Freezing one spin at a time: a lower bound for an acyclic C₁₂H₁₄ dianion in the Hubbard model

The neutral parent is C₁₂H₁₄, with the SMILES [CH2]C(=C)C=CC(=CC=C)C([CH2])=C. Its 12 carbons, numbered in that order, have one π orbital each, and the 11 bonds are 1–2–3, 4–5–6–7–8–9, 10–11, 2–4, 6–10 and 10–12. The Hamiltonian is H = −t Σ hᵢⱼ + U Σ nᵢ↑nᵢ↓, where hᵢⱼ = Σσ (c†ᵢσ cⱼσ + h.c.) hops along a bond. Here t = 1 and U = 2, so energies are in units of t.

We bound E₀, the lowest energy of this finite lattice model with 14 π electrons, from below using only 12×12 matrices.

Bounds are rounded outwards (lower ones down, upper ones up), unless marked “about”. Gaps and percentages come from the printed numbers.

The Hückel levels are ±2.158, ±1.792, ±1.414, ±1, ±0.366 and 0 (twice), so 14 free electrons close a shell below a gap of 0.366. Minimizing the one-body part and the interaction separately gives about −9.46. From above, the best determinant found, with Sᶻ = 1, gives −5.291 and a Lanczos vector of spin 0 over 627,264 determinants gives E₀ ≤ −5.923, a correlation energy of 0.632.

Every multiplet has a state with seven electrons of each spin. Write H = H↑ + H↓, where H↑ has the up spins' one-body terms and half of the interaction. The down electrons don't move in H↑ (a Falicov–Kimball model), so its minimum is found by freezing them on seven atoms, raising those by 1, and filling the lowest seven levels. H↓ has the same minimum. There are 792 patterns, in 428 symmetry classes, and all were bounded in interval arithmetic in 0.03 s. These are the lowest eight and the highest two. A bond is cut if just one of its ends holds a frozen electron.

frozen on | equivalent patterns | bonds cut | moving electrons there | energy ≥
{2, 5, 6, 7, 8, 9, 10} | 1 | 6 | 2.84 | −3.5926
{2, 4, 5, 7, 8, 9, 10} | 1 | 7 | 2.89 | −3.5569
{2, 4, 5, 6, 7, 8, 10} | 1 | 5 | 2.90 | −3.5405
{2, 4, 5, 6, 7, 9, 10} | 1 | 6 | 2.91 | −3.5396
{2, 4, 6, 7, 8, 9, 10} | 1 | 6 | 2.99 | −3.4896
{2, 4, 5, 6, 8, 9, 10} | 1 | 6 | 3.00 | −3.4865
{2, 4, 5, 6, 8, 10, 11} | 2 | 6 | 2.90 | −3.4493
{2, 5, 7, 8, 9, 10, 11} | 2 | 8 | 2.95 | −3.4424
{1, 3, 4, 5, 9, 11, 12} | 1 | 7 | not unique | −2.5492
{1, 3, 7, 8, 9, 11, 12} | 1 | 5 | not unique | −2.5310

With {2, 5, 6, 7, 8, 9, 10} frozen, the filled levels are −1.492, −1.256, −0.666, −0.414, 0 (twice) and 0.236, and the next is 1.153. Before rounding, the filled levels add up to the table's first energy, so E₀ ≥ 2×(−3.5926) = −7.1852. That closes 64% of the distance from −9.46 to the upper bound and leaves 200% of the correlation energy.

Nothing yet makes the frozen and the moving electrons share one density, as the two spins do at Sᶻ = 0 in any multiplet. Adding Σ wᵢ(nᵢ↑ − nᵢ↓) to H↑ and subtracting it from H↓ leaves H unchanged, and keeps the halves mirror images. A moving electron now pays wᵢ and a frozen one −wᵢ. The table gives mean densities per spin and atom for the pattern above, each rounded on its own, and tuned values of w, with w₁ = 0.

equivalent atoms | frozen | moving | trial state | w
1, 3 | 0 | 0.86 | 0.68 | 0
2 | 1 | 0.35 | 0.57 | −0.19
4 | 0 | 0.74 | 0.51 | −0.14
5 | 1 | 0.33 | 0.53 | −0.15
6 | 1 | 0.54 | 0.51 | −0.14
7 | 1 | 0.37 | 0.54 | −0.1
8 | 1 | 0.51 | 0.51 | −0.17
9 | 1 | 0.38 | 0.52 | −0.09
10 | 1 | 0.36 | 0.57 | −0.19
11, 12 | 0 | 0.85 | 0.69 | 0

lowest patterns now | bonds cut | filled levels' sum ≥ | Σw over the pattern | energy ≥
{1, 4, 6, 7, 9, 10, 11} | 7 | −3.8164 | −0.66 | −3.1564
{1, 4, 6, 7, 8, 9, 11} | 6 | −3.7945 | −0.64 | −3.1545
{1, 4, 5, 6, 7, 9, 11} | 6 | −3.7740 | −0.62 | −3.1540
{1, 2, 5, 7, 10, 11, 12} | 7 | −3.7834 | −0.63 | −3.1534
{1, 2, 5, 6, 7, 9, 11} | 7 | −3.8226 | −0.67 | −3.1526
{1, 2, 4, 6, 7, 9, 11} | 7 | −3.8117 | −0.66 | −3.1517

So E₀ ≥ 2×(−3.1564) = −6.3128, and the gap shrinks by 69%, to 62% of the correlation energy. For other U and electron numbers N the same steps give:

U | N | a lowest pattern at w = 0 | bonds cut | E₀ ≥ | with tuned w | E₀ ≤ (determinant)
−4 | 14 | {1, 3, 4, 6, 8, 11, 12} | 11 | −35.283 | −34.866 | −33.097
0.5 | 14 | {2, 5, 6, 7, 8, 9, 10} | 6 | −11.760 | −11.436 | −11.340
4 | 14 | {2, 5, 6, 7, 8, 9, 10} | 6 | −1.870 | −0.757 | 1.338
8 | 14 | {2, 5, 6, 7, 8, 9, 10} | 6 | 7.507 | 8.549 | 11.249
16 | 14 | {2, 4, 5, 6, 7, 8, 10} | 5 | 24.490 | 25.154 | 27.872
2 | 12 | {1, 3, 4, 6, 8, 10} | 10 | −9.525 | −9.525 | −8.288
2 | 16 | {2, 4, 5, 6, 7, 8, 10, 11} | 4 | −3.492 | −2.564 | −1.847